Lattice gas on the 1/5-depleted square lattice, with V₁, V₁′, W₁ and W₂

The infinite 1/5-depleted square lattice consists of the integer points (x, y) with x + 2y not divisible by 5, with metric R² = x² + y². Each site has an occupation n = 0 or 1, and H = Σ V nᵢnⱼ + Σ W nᵢnⱼnₖ, counting each pair once, with couplings labelled by symmetry class. W₁ acts on every image of the right triangle (1,0), (0,1), (1,1) (1 per site). W₂ acts on every image of the right triangle (1,0), (2,0), (1,1) (1 per site).

class | R² | example | pairs per site
1 | 1 | (1,0) to (2,0) | 1
1′ | 1 | (0,1) to (1,1) | 1/2

Bound the least energy per site E₀ at each density θ from 0 to 1, for (V₁, V₁′, W₁, W₂) = (−5, 3, 1, −1), (20, 7, 4, 8), (10, −7, −1, 1), (5, 3, −1, 1) and (20, 5, 1, −4).

With spatial averages θ = ⟨n⟩, P = ⟨nᵢnⱼ⟩ and T = ⟨nᵢnⱼnₖ⟩, the energy per site is E = V₁P₁ + (1/2)V₁′P₁′ + W₁T₁ + W₂T₂. An inequality that holds in every state of a small cluster can be averaged over all the cluster's symmetry images. That makes it a linear constraint on these moments in any configuration, periodic or not. Below, a, b, c, … are the values on a cluster's sites, in order, and brackets give the classes of their pairs. Coexisting domains of two structures attain the chord between their points (θ, E). Kanamori's method proves a chord to be E₀ by writing E minus the chord as a sum of nonnegative terms.

For (−5, 3, 1, −1), E = −5P₁ + (3/2)P₁′ + T₁ − T₂. A search of periodic cells suggests these structures, with moments (θ, P₁, P₁′, T₁, T₂):
I: the empty lattice; (0, 0, 0, 0, 0); E = 0
II: particles only where 3x + y ≡ 1, 2, 8, 9 mod 10 (8-site cell); (1/2, 1/2, 0, 0, 1/2); E = −3
III: the full lattice; (1, 1, 1, 1, 1); E = −7/2

On the pair a (1,0), b (2,0) [in class 1], L₁ = ⟨b(1−a)⟩ = θ − P₁ ≥ 0.
On the right triangle a (1,0), b (2,0), c (1,1) [ac in class 1; abc in T₂], L₂ = ⟨ac(1−b)⟩ = P₁ − T₂ ≥ 0.
Chord I–II is exact, as E + 6θ = 6L₁ + L₂ + (3/2)P₁′ + T₁ ≥ 0.
On (0,1), (1,1) [in class 1′], L₃ = ⟨(1−a)(1−b)⟩ = 1 − 2θ + P₁′ ≥ 0.
On (1,0), (0,1), (1,1) [ac in class 1; bc in 1′; abc in T₁], L₄ = ⟨c(1−a)(1−b)⟩ = θ − P₁ − P₁′ + T₁ ≥ 0.
Chord II–III is exact, as E − (−θ − 5/2) = 5L₁ + L₂ + (5/2)L₃ + L₄ ≥ 0.

So at chemical potential μ the ground state has θ = 1/2 for −6 < μ < −1. A linear program at fixed θ also bounds E₀, starting from the range that the one-site moment leaves each term alone (Fréchet's inequalities). At the θ of II these already give E₀ ≥ −3, which it attains. The L add nothing there.

For (20, 7, 4, 8), E = 20P₁ + (7/2)P₁′ + 4T₁ + 8T₂. The candidates are:
I: θ = 0, E = 0
IV: particles only where x + y ≡ 0 mod 2 (8-site cell); (1/2, 0, 0, 0, 0); E = 0
V: vacancies only where 2x − y ≡ 1, 4, 8, 12 mod 15 (12-site cell); (2/3, 1/3, 1/3, 0, 1/6); E = 55/6
VI: vacancies only where 2x − y ≡ 1 mod 5 (4-site cell); (3/4, 1/2, 1/2, 1/4, 1/4); E = 59/4
III: θ = 1, E = 71/2

Chord I–IV is exact, as E = 20P₁ + (7/2)P₁′ + 4T₁ + 8T₂ ≥ 0.
On the sites of L₁, L₅ = ⟨(1−a)(1−b)⟩ = 1 − 2θ + P₁ ≥ 0.
On the square a (1,0), b (2,0), c (1,1), d (2,1), add these lines, whose means follow the arrows:
  −(a + b + c + d) → −4θ
  abc + abd + acd + bcd → 4T₂
Over 2⁴ states the least sum is −2, so L₆ = 1 − 2θ + 2T₂ ≥ 0.
Chord IV–V is exact, as E − (55θ − 55/2) = (7/2)L₃ + 20L₅ + 4L₆ + 4T₁ ≥ 0.
Chord V–VI is exact, as E − (67θ − 71/2) = (15/2)L₃ + 4L₄ + 24L₅ + 4L₆ ≥ 0.
On (1,0), (2,0), (1,1) [ab, ac in class 1; abc in T₂], L₇ = ⟨a(1−b)(1−c)⟩ = θ − 2P₁ + T₂ ≥ 0.
Chord VI–III is exact, as E − (83θ − 95/2) = (15/2)L₃ + 4L₄ + 40L₅ + 8L₇ ≥ 0.
So θ = 1/2 for 0 < μ < 55, θ = 2/3 for 55 < μ < 67 and θ = 3/4 for 67 < μ < 83.

For (10, −7, −1, 1), E = 10P₁ − (7/2)P₁′ − T₁ + T₂. The candidates are:
I: θ = 0, E = 0
VII: particles only where 2x − y ≡ 2, 3 mod 5 (4-site cell); (1/2, 0, 1/2, 0, 0); E = −7/4
VIII: vacancies only where 3x + y ≡ 1, 4 mod 10 (8-site cell); (3/4, 1/2, 3/4, 1/2, 1/4); E = 17/8
III: θ = 1, E = 13/2

On (1,0), (0,1), (1,1) [ac in class 1; abc in T₁], L₈ = ⟨ac(1−b)⟩ = P₁ − T₁ ≥ 0.
Chord I–VII is exact, as E + (7/2)θ = (7/2)L₄ + (9/2)L₈ + 9P₁ + T₂ ≥ 0.
Chord VII–VIII is exact, as E − ((31/2)θ − 19/2) = (7/2)L₄ + 9L₅ + (1/2)L₆ + (9/2)L₈ ≥ 0.
Chord VIII–III is exact, as E − ((35/2)θ − 11) = (7/2)L₄ + 11L₅ + L₇ + (9/2)L₈ ≥ 0.
So θ = 1/2 for −7/2 < μ < 31/2 and θ = 3/4 for 31/2 < μ < 35/2. At θ = 1/2 the linear program's bound, with Fréchet's inequalities always kept, drops from −7/4 to −9/4 without L₈. No other single L matters there.

For (5, 3, −1, 1), E = 5P₁ + (3/2)P₁′ − T₁ + T₂. The candidates are:
I: θ = 0, E = 0
IV: θ = 1/2, E = 0
IX: vacancies only at (0,−1), (−1,0), (1,0), (0,1), with periods (4,−2), (2,4) (16-site cell); (3/4, 1/2, 1/2, 1/2, 1/4); E = 3
III: θ = 1, E = 13/2

Chord I–IV is exact, as E = L₈ + 4P₁ + (3/2)P₁′ + T₂ ≥ 0.
Chord IV–IX is exact, as E − (12θ − 6) = (3/2)L₃ + 4L₅ + (1/2)L₆ + L₈ ≥ 0.
Chord IX–III is exact, as E − (14θ − 15/2) = (3/2)L₃ + 6L₅ + L₇ + L₈ ≥ 0.
So θ = 1/2 for 0 < μ < 12 and θ = 3/4 for 12 < μ < 14. At θ = 1/2 the linear program's bound drops from 0 to −1/2 without L₈. No other single L matters there.

For (20, 5, 1, −4), E = 20P₁ + (5/2)P₁′ + T₁ − 4T₂. The candidates are:
I: θ = 0, E = 0
IV: θ = 1/2, E = 0
X: vacancies only at (1,−1), (−1,0), (3,0), (0,1), (2,2), (0,3), with periods (4,−2), (2,4) (16-site cell); (5/8, 1/4, 1/4, 0, 1/4); E = 37/8
XI: vacancies only where 3x + y ≡ 2, 8 mod 10 (8-site cell); (3/4, 1/2, 1/2, 1/4, 1/2); E = 19/2
III: θ = 1, E = 39/2

Chord I–IV is exact, as E = 4L₂ + 16P₁ + (5/2)P₁′ + T₁ ≥ 0.
Chord IV–X is exact, as E − (37θ − 37/2) = 4L₂ + (5/2)L₃ + 16L₅ + T₁ ≥ 0.
On a (0,−2), b (−1,−1), c (0,−1), d (1,−1), e (−2,0), f (−1,0), g (1,0), k (2,0), l (−1,1), m (0,1), o (1,1), p (0,2), add:
  −(bc + dg + fl + mo) → −4P₁′
  abc + bcf + cdg + dgk + efl + flm + gmo + mop → 8T₁
  −(acd + bef + gko + lmp) → −4T₂
Over 2¹² states the least sum is −2, so L₉ = 1 − 2P₁′ + 4T₁ − 2T₂ ≥ 0.
Chord X–XI is exact, as E − (39θ − 79/4) = (7/2)L₂ + 3L₃ + (33/2)L₅ + (1/4)L₉ ≥ 0.
Chord XI–III is exact, as E − (40θ − 41/2) = 4L₂ + (7/2)L₃ + L₄ + 17L₅ ≥ 0.
So θ = 1/2 for 0 < μ < 37, θ = 5/8 for 37 < μ < 39 and θ = 3/4 for 39 < μ < 40. At θ = 1/2 the linear program's bound drops from 0 to −2 without L₂. No other single L matters there.

The searches whose results were kept took 0.7 s.